Which operators carry a lower bound: 5 electrons in 4 orbitals of O=CH···CH₃···CH₂CH₃ with C1 1.93 Å from C5 and 1.93 Å from C8

The reacting complex O=CH···CH₃···CH₂CH₃, with C1 1.93 Å from C5 and 1.93 Å from C8, in a straight line. We keep 5 electrons in 4 delocalized ROHF/6-31G orbitals of the doublet, named by their main parts, and freeze the other 36. Filled in the mean field: 1 = p(C1) + sp(C5) + p(O), 2 = p(C1) + sp(C5) − p(O) − sp(C8). Half filled: 3 = sp(C5) − p(O) + sp(C8). Empty: 4 = p(C1) − sp(C5) + sp(C8).

Let a_p and b_p remove an up and a down electron from orbital p, and E_pq = a_p†a_q + b_p†b_q. Then H = Σ h_pq E_pq + ½ Σ (pq|rs) (E_pq E_rs − δ_qr E_ps) is defined by these rounded integrals, with h_pq = h_qp and (pq|rs) = (qp|rs) = (rs|pq). Any others are set to zero. That can drop small repulsion integrals, apart from their mean field, which we add to h. With that and the rounding, this H is only a model of the active space. Energies are in millihartree.
h11 = −1952, h22 = −1660, h33 = −1350, h44 = −1113, h12 = 107, h13 = −82, h14 = −6, h23 = −154, h24 = −37, h34 = 168
(11|11) = 473, (11|22) = 374, (11|33) = 309, (11|44) = 303, (22|22) = 369, (22|33) = 313, (22|44) = 364, (33|33) = 347, (33|44) = 354, (44|44) = 492
(12|12) = 152, (13|13) = 66, (14|14) = 41, (23|23) = 92, (24|24) = 78, (34|34) = 99
(11|12) = −106, (11|13) = 15, (11|23) = 94, (11|24) = −7, (11|34) = −83, (22|12) = −24, (22|13) = −13, (22|14) = 23, (22|23) = 15, (22|24) = 19, (22|34) = −11, (33|12) = 42, (33|13) = 27, (33|14) = −27, (33|23) = −9, (33|24) = −17, (33|34) = −4, (44|12) = 99, (44|13) = 21, (44|14) = 26, (44|23) = −37, (44|24) = 70, (44|34) = 10
(12|13) = 40, (12|14) = −7, (12|23) = −66, (12|24) = 41, (12|34) = 31, (13|14) = −24, (13|23) = 37, (13|24) = 14, (13|34) = −57, (14|23) = −4, (14|24) = 41, (14|34) = 9, (23|24) = 4, (23|34) = −86, (24|34) = −19

E₀ is the lowest energy of this finite-basis H for 5 electrons with total spin 1/2. ⟨H⟩ is linear in the moments γ_pq = ⟨E_pq⟩ and Γ(pq|rs) = ⟨E_pq E_rs⟩ − δ_qr γ_ps, the spin-free one- and two-electron reduced density matrices (RDMs). As H is real, we can take the state to be real, with γ_pq = γ_qp and Γ(pq|rs) = Γ(rs|pq) = Γ(qp|sr). Minimizing ⟨H⟩ over all values of the moments that meet a chosen set of necessary conditions is a semidefinite program, and gives a lower bound (the variational 2-RDM method, or bootstrap).

Our operators are the excitations E_pq, the triplet excitations M_pq = √6 b_p†a_q, the singlet pairs S_pq = b_q a_p + b_p a_q, the triplet pairs T_pq = √6 a_q a_p, the hole pairs S† and T†, and c_p = √2 a_p and c†. The square roots only clear fractions. Averaging a state over all directions of its spin leaves γ and Γ unchanged, so we always do so, for trial states too. Then γ and Γ determine the averages of our operators' products, through ⟨a_p†a_q⟩ = γ_pq/2, ⟨a_p†b_r†b_s a_q⟩ = [2Γ(pq|rs) + Γ(ps|rq)]/6 and ⟨a_p†a_r†a_s a_q⟩ = [Γ(pq|rs) − Γ(ps|rq)]/6, and the same with a and b exchanged.

The N-representability conditions that we impose are:
- Sum rules, two for the number of electrons and one for the total spin: Σ γ_pp = 5, Σ_r Γ(pq|rr) = 4γ_pq and Σ Γ(pq|qp) = −4.
- The square O†O has ⟨O†O⟩ ≥ 0 for every real combination O of the operators in a chosen basis, so that their moment matrix ⟨A†B⟩ is positive semidefinite. It has a block for each type of operator, and the constant 1 counts as type E. Complete blocks give the P (S, T), Q (S†, T†) and G (E, M) conditions.

For a cubic operator O, the three-body terms cancel in the anticommutator {O†, O} = O†O + OO†, which we take as its square. So ⟨{O†, O}⟩ ≥ 0 is one more condition on the same moments (Erdahl). Cubic operators in the basis get blocks of their own, with entries ⟨{A†, B}⟩. The blocks Ec and Ma hold the products E_pq c_r (spin 1/2) and M_pq a_r (spin 3/2), and if complete they give the T2 condition. Sc and Ta hold S_pq c_r (spin 1/2) and T_pq a_r (spin 3/2), and give T1. Not all are independent, as S_pq c_r + S_qr c_p + S_rp c_q = 0.

This H is small enough to diagonalize, so we do that first. To make a trial state, we take the main kets of the exact lowest state, and optimize and round their amplitudes. This trial state, which we don't normalize, gives an upper bound. In its kets, pq creates the singlet pair a_p†b_q† + a_q†b_p†, pp creates a_p†b_p†, and a lone p creates a_p†.
ψ = 1000|11 22 3⟩ − 85|11 44 3⟩ − 76|11 34 2⟩ + 67|11 23 4⟩ + 45|12 44 3⟩ − 44|22 34 1⟩ + 35|13 22 4⟩ − 33|22 44 3⟩ + 16|11 22 4⟩ − 16|11 44 2⟩ − 15|22 33 4⟩ + 14|24 33 1⟩ + 8|11 33 4⟩ + 7|12 33 4⟩ + 4|22 44 1⟩ − 4|33 44 1⟩ + 3|33 44 2⟩
Its energy is U ≈ −5492.005, and its correlation energy, counted from its first ket, is 38. The orbitals hold 1.98, 1.95, 1.00 and 0.06 electrons, each rounded separately. By the gap we mean U minus the lower bound, and by a gain or loss a rise or fall of the lower bound. We also use E₀ to judge our progress and decide when to stop.

With every linear and quadratic operator in the basis the gap is 1.376, and we keep those throughout. We start with all 116 cubic operators as well. The bound is then −5492.036, and the gap is 0.031. The question is which of our operators the bound needs, if we let the gap grow to a limit of about 0.83. Choices are made before rounding, and ties or very near ties are broken arbitrarily. Gains, losses and computed bounds follow from the rounded gaps, so a very small gain or loss shows as zero. Moments, matrix entries, weights and other diagnostics are each rounded from unrounded values, so they can disagree in the last digits, or show as zero when small. Numbers are computed in floating point unless they are called proved. Proved bounds are rounded outwards, and the windows between them come from the printed numbers, as do percentages. By the minimizer we mean the optimal moments, taken near their analytic centre if they aren't unique.

block | operators | gap without it | gap with no other cubic block
Ec | 64 | 0.075 | 0.043
Ma | 24 | 0.031 | 0.863
Sc | 24 | 0.043 | 0.086
Ta | 4 | 0.031 | 1.376

To make the search smaller, we first try removing each whole block, largest first, and do so unless the total loss would be too great. That removes blocks Ec, Ma and Ta, which leaves a gap of 0.086. We then try removing each operator in turn, and drop S13c2, S14c3, S24c1 and S24c3, which add little. That leaves a gap of 0.086. From here we remove one operator at a time. Removing an operator is like adding an infinite ε to its diagonal entry in the moment matrix. As ε grows, the bound falls at the rate Z, the operator's diagonal entry in the certificate's Gram matrix. But Z shrinks as other operators take over, at first over the range r = −Z/(dZ/dε). So Zr is a rough guide to the loss. It is usually too low, and far too low if the others can't take over fully. One extra solve gives Z and r for every operator, from the interior-point solver's Hessian on the central path at a barrier weight of gap/200. The first time, we try every removal by solving again. After that we try the four with the least Zr, five at random, and those that lost least when last tried. We take the one that loses least, and the tables show it with a random sample of the others that we tried.

With 20 operators left, the gap is 0.086. We try 20 removals, and show 9.
operator | Z | r | Zr | loss
S11c2 | 0.16 | 0.56 | 0.090 | 0.086
S12c3 | 1.6 | 0.25 | 0.40 | 0.664
S14c2 | 23 | 0.00020 | 0.005 | 0.013
S22c1 | 0.43 | 0.14 | 0.060 | 0.075
S23c4 | 67 | 0.00032 | 0.021 | 0.388
S33c1 | 1.9 | 0.0012 | 0.002 | 0.006
S33c2 | 2.2 | 0.0019 | 0.004 | 0.008
S33c4 | 33 | 0.0023 | 0.076 | 0.072
S34c1 | 33 | 0.00063 | 0.021 | 0.085
We remove S33c1.

With 19 operators left, the gap is 0.092. We try 11 removals, and show 5.
operator | Z | r | Zr | loss
S11c2 | 0.16 | 0.61 | 0.10 | 0.097
S22c4 | 6.9 | 0.00074 | 0.005 | 0.011
S23c1 | 0.26 | 0.050 | 0.013 | 0.022
S33c2 | 3.6 | 0.0053 | 0.019 | 0.031
S33c4 | 35 | 0.0039 | 0.14 | 0.092
We remove S22c4.

With 18 operators left, the gap is 0.103. We try 8 removals, and show 6.
operator | Z | r | Zr | loss
S11c2 | 0.15 | 0.64 | 0.10 | 0.097
S12c4 | 23 | 0.00048 | 0.011 | 0.027
S14c2 | 17 | 0.00050 | 0.009 | 0.022
S22c1 | 0.38 | 0.17 | 0.065 | 0.083
S23c1 | 0.24 | 0.052 | 0.012 | 0.022
S34c2 | 68 | 0.00066 | 0.045 | 0.351
We remove S23c1.

With 17 operators left, the gap is 0.125. We try 8 removals, and show 6.
operator | Z | r | Zr | loss
S11c4 | 2.2 | 0.010 | 0.022 | 0.043
S12c4 | 26 | 0.00073 | 0.019 | 0.039
S14c2 | 20 | 0.00077 | 0.015 | 0.031
S23c4 | 58 | 0.00060 | 0.035 | 0.384
S33c2 | 2.9 | 0.0078 | 0.023 | 0.025
S34c1 | 22 | 0.0028 | 0.062 | 0.459
We remove S33c2.

With 16 operators left, the gap is 0.150. We try 8 removals, and show 6.
operator | Z | r | Zr | loss
S11c2 | 0.12 | 0.59 | 0.071 | 0.108
S11c4 | 2.0 | 0.013 | 0.026 | 0.047
S13c4 | 12 | 0.0024 | 0.029 | 0.162
S14c2 | 18 | 0.0010 | 0.018 | 0.033
S44c1 | 26 | 0.0018 | 0.047 | 0.089
S44c3 | 2.3 | 1.1 | 2.5 | 1.108
We remove S14c2.

With 15 operators left, the gap is 0.183. We try 7 removals.
operator | Z | r | Zr | loss
S11c4 | 0.20 | 0.068 | 0.014 | 0.025
S12c4 | 0.91 | 0.016 | 0.015 | 0.023
S13c4 | 15 | 0.0020 | 0.030 | 0.163
S22c1 | 0.26 | 0.13 | 0.034 | 0.069
S33c4 | 29 | 0.0037 | 0.11 | 0.108
S34c1 | 24 | 0.0027 | 0.065 | 0.457
S44c2 | 31 | 0.0041 | 0.13 | 0.082
We remove S12c4.

With 14 operators left, the gap is 0.206. We try 9 removals, and show 7.
operator | Z | r | Zr | loss
S11c4 | 0.069 | 0.10 | 0.007 | 0.012
S13c4 | 8.8 | 0.0053 | 0.047 | 0.148
S23c4 | 45 | 0.0026 | 0.12 | 0.379
S33c4 | 29 | 0.0039 | 0.11 | 0.103
S34c1 | 17 | 0.0053 | 0.090 | 0.434
S44c1 | 19 | 0.0021 | 0.040 | 0.068
S44c2 | 27 | 0.0037 | 0.10 | 0.081
We remove S11c4.

With 13 operators left, the gap is 0.218. We try 8 removals, and show 6.
operator | Z | r | Zr | loss
S13c4 | 9.4 | 0.0058 | 0.055 | 0.156
S22c1 | 0.20 | 0.14 | 0.028 | 0.073
S34c1 | 17 | 0.0054 | 0.092 | 0.425
S34c2 | 51 | 0.0030 | 0.15 | 0.590
S44c1 | 19 | 0.0023 | 0.044 | 0.074
S44c2 | 27 | 0.0038 | 0.10 | 0.084
We remove S22c1.

With 12 operators left, the gap is 0.291. We try 6 removals.
operator | Z | r | Zr | loss
S11c2 | 0.0095 | 3.3 | 0.031 | 0.057
S13c4 | 11 | 0.010 | 0.11 | 0.229
S33c4 | 12 | 0.0049 | 0.059 | 0.074
S34c2 | 45 | 0.0051 | 0.23 | 0.547
S44c1 | 5.8 | 0.015 | 0.087 | 0.082
S44c2 | 26 | 0.0072 | 0.19 | 0.105
We remove S11c2.

With 11 operators left, the gap is 0.348. We try 7 removals, and show 5.
operator | Z | r | Zr | loss
S13c4 | 10 | 0.011 | 0.11 | 0.210
S22c3 | 1.4 | 1.1 | 1.5 | 0.973
S23c4 | 43 | 0.0074 | 0.32 | 0.375
S33c4 | 11 | 0.0044 | 0.048 | 0.065
S44c1 | 5.0 | 0.010 | 0.050 | 0.058
We remove S44c1.
The new minimizer has γ44 = 0.0633 (0.0629 in ψ) and γ12 = −0.0255 (−0.0262 in ψ; coefficient 214 in ⟨H⟩, counting every term with this moment). For A = S44c2, B = S33c4, C = S44c1 and D = S34c1,
⟨{A†, A}⟩ = 8 − 4γ22 − 8γ44 + 4Γ(22|44) + 4Γ(44|44) = 0.02452
⟨{A†, B}⟩ = −4Γ(23|43) = −0.00101, ⟨{B†, B}⟩ = 8 − 8γ33 − 4γ44 + 4Γ(33|33) + 4Γ(33|44) = 0.0064
⟨{A†, C}⟩ = −4γ12 + 4Γ(12|44) = −0.04001, ⟨{B†, C}⟩ = −4Γ(13|43) = 0.00153, ⟨{C†, C}⟩ = 8 − 4γ11 − 8γ44 + 4Γ(11|44) + 4Γ(44|44) = 0.0725
⟨{A†, D}⟩ = 2Γ(12|34) = 0.0025, ⟨{B†, D}⟩ = 2γ13 − 2Γ(13|33) + 2Γ(14|43) = 0.0232, ⟨{C†, D}⟩ = −4γ34 + 2Γ(11|34) + 4Γ(34|44) = 0.0191, ⟨{D†, D}⟩ = 4 − 2γ11 − 2γ33 − 2γ44 + Γ(11|33) + Γ(11|44) + 2Γ(33|44) + 2Γ(34|43) = 0.137
So O = A + 0.8B + 0.6C − 0.2D has ⟨{O†, O}⟩ = −0.0010, against 0.0020 in ψ.

With 10 operators left, the gap is 0.406. We try 8 removals, and show 7.
operator | Z | r | Zr | loss
S12c3 | 1.6 | 0.60 | 1.0 | 0.908
S13c4 | 10 | 0.010 | 0.10 | 0.188
S22c3 | 1.4 | 1.0 | 1.4 | 0.917
S33c4 | 8.6 | 0.0024 | 0.021 | 0.026
S34c1 | 14 | 0.010 | 0.14 | 0.404
S44c2 | 2.5 | 0.018 | 0.045 | 0.091
S44c3 | 2.3 | 1.0 | 2.3 | 0.925
We remove S33c4.

With 9 operators left, the gap is 0.432. We try 7 removals, and show 5.
operator | Z | r | Zr | loss
S11c3 | 0.11 | 1.7 | 0.19 | 0.342
S12c3 | 1.7 | 0.68 | 1.2 | 0.943
S13c4 | 9.0 | 0.011 | 0.10 | 0.165
S22c3 | 1.5 | 1.0 | 1.5 | 0.943
S44c2 | 2.4 | 0.020 | 0.048 | 0.094
We remove S44c2.

With 8 operators left, the gap is 0.526. We try 7 removals.
operator | Z | r | Zr | loss
S11c3 | 0.10 | 1.6 | 0.16 | 0.317
S12c3 | 1.6 | 0.59 | 0.94 | 0.849
S13c4 | 6.2 | 0.010 | 0.062 | 0.110
S22c3 | 1.2 | 0.92 | 1.1 | 0.849
S23c4 | 30 | 0.0075 | 0.23 | 0.251
S34c1 | 15 | 0.037 | 0.56 | 0.477
S44c3 | 2.1 | 0.78 | 1.6 | 0.849
We remove S13c4. That makes S34c1 matter more: its loss rises from 0.477 to 0.740.

With 7 operators left, the gap is 0.636. We try 7 removals.
operator | Z | r | Zr | loss
S11c3 | 0.050 | 2.1 | 0.11 | 0.210
S12c3 | 1.1 | 0.85 | 0.94 | 0.740
S22c3 | 1.1 | 0.73 | 0.80 | 0.740
S23c4 | 20 | 0.0054 | 0.11 | 0.144
S34c1 | 22 | 0.083 | 1.8 | 0.740
S34c2 | 44 | 0.032 | 1.4 | 0.676
S44c3 | 1.7 | 0.74 | 1.3 | 0.740
We remove S23c4.

Every removal that we try now would take the gap past our limit, so we stop. A check of all the removals shows that the cheapest, of S11c3, would raise it to 1.027. We end with these 6 cubic operators, for which the bound is −5492.785 and the gap is 0.780:
Block Sc: S11c3, S12c3, S22c3, S34c1, S34c2, S44c3

Losses don't add. Two operators that can stand in for each other lose more together than the sum, and two that need each other lose less. We try all 15 pairs that share an orbital or a block. These are the three that lose most relative to the sum, the two that lose least, and three more at random:
A | B | without A | without B | without both
S11c3 | S12c3 | 0.247 | 0.596 | 0.596
S11c3 | S34c2 | 0.247 | 0.596 | 0.596
S11c3 | S44c3 | 0.247 | 0.596 | 0.596
S12c3 | S34c1 | 0.596 | 0.596 | 0.596
S12c3 | S34c2 | 0.596 | 0.596 | 0.596
S22c3 | S34c1 | 0.596 | 0.596 | 0.596
S22c3 | S44c3 | 0.596 | 0.596 | 0.596
S34c2 | S44c3 | 0.596 | 0.596 | 0.596

For comparison, a greedy search upwards from no cubic operators picks these, with the gap after each: S12c3, S22c3, S34c1, S34c2 and S44c3 → 1.027; S11c3 → 0.780.

The dual solution is a certificate: it writes ⟨H⟩ as the bound plus nonnegative terms, such as weighted squares. A term's slack is its value in ψ, so the slacks add up to the gap and show where the bound, or ψ, falls short. In a tight certificate, an operator's square can therefore have a large weight only if the operator nearly annihilates ψ. A certificate's split into squares isn't unique, so squares that we quote in different places can come from different splits.

The sum-of-squares certificate for the conditions that we chose, rounded to rational numbers and verified in exact arithmetic, proves E₀ ≥ −5492.786. These are some of its main squares:
weight | operator | slack
112 | S23† + 0.39 S24† − 0.35 S14† − 0.21 S34† + … | 0.09
97 | E23 − 0.64 E12 + 0.31 E13 − 0.28 E24 + … | 0.21
88 | E24 + 0.55 E13 + 0.16 E22 − 0.38 + … | 0.05
79 | S44 + 0.26 S33 + 0.11 S34 + 0.09 S22 + … | 0.05
37 | M14 − 0.77 M13 + 0.42 M23 + 0.32 M24 + … | 0.09
70 | S34c2 + 0.58 S34c1 − 0.13 S44c3 + 0.11 S12c3 + … | 0.08
Since E24 puts an electron into the nearly full orbital 2, it nearly annihilates ψ, and its square averages to only 0.018 there.
To see why S44 and S22 go together, note that S44|11 44 3⟩ = S22|11 22 3⟩. These kets have amplitudes −85 and 1000 in ψ, so they cancel in S44 + 0.085 S22. Its square averages to 0.021 in ψ, against 0.048 for S44 alone.
The operator M13 − 0.6 M23 puts an electron into the combination of orbitals φ1 − 0.6φ2 (where φ_p is orbital p), which already holds 2.00 electrons. So its square averages to only 0.0029 in ψ, against 0.017 for M13 alone.

With the trial state, we have proved −5492.786 ≤ E₀ ≤ −5492.005, a window of 0.781, or 2.1% of ψ's correlation energy. Our earlier diagonalization gave E₀ ≈ −5492.029, so the lower bound is off by 0.757 and the upper by 0.024.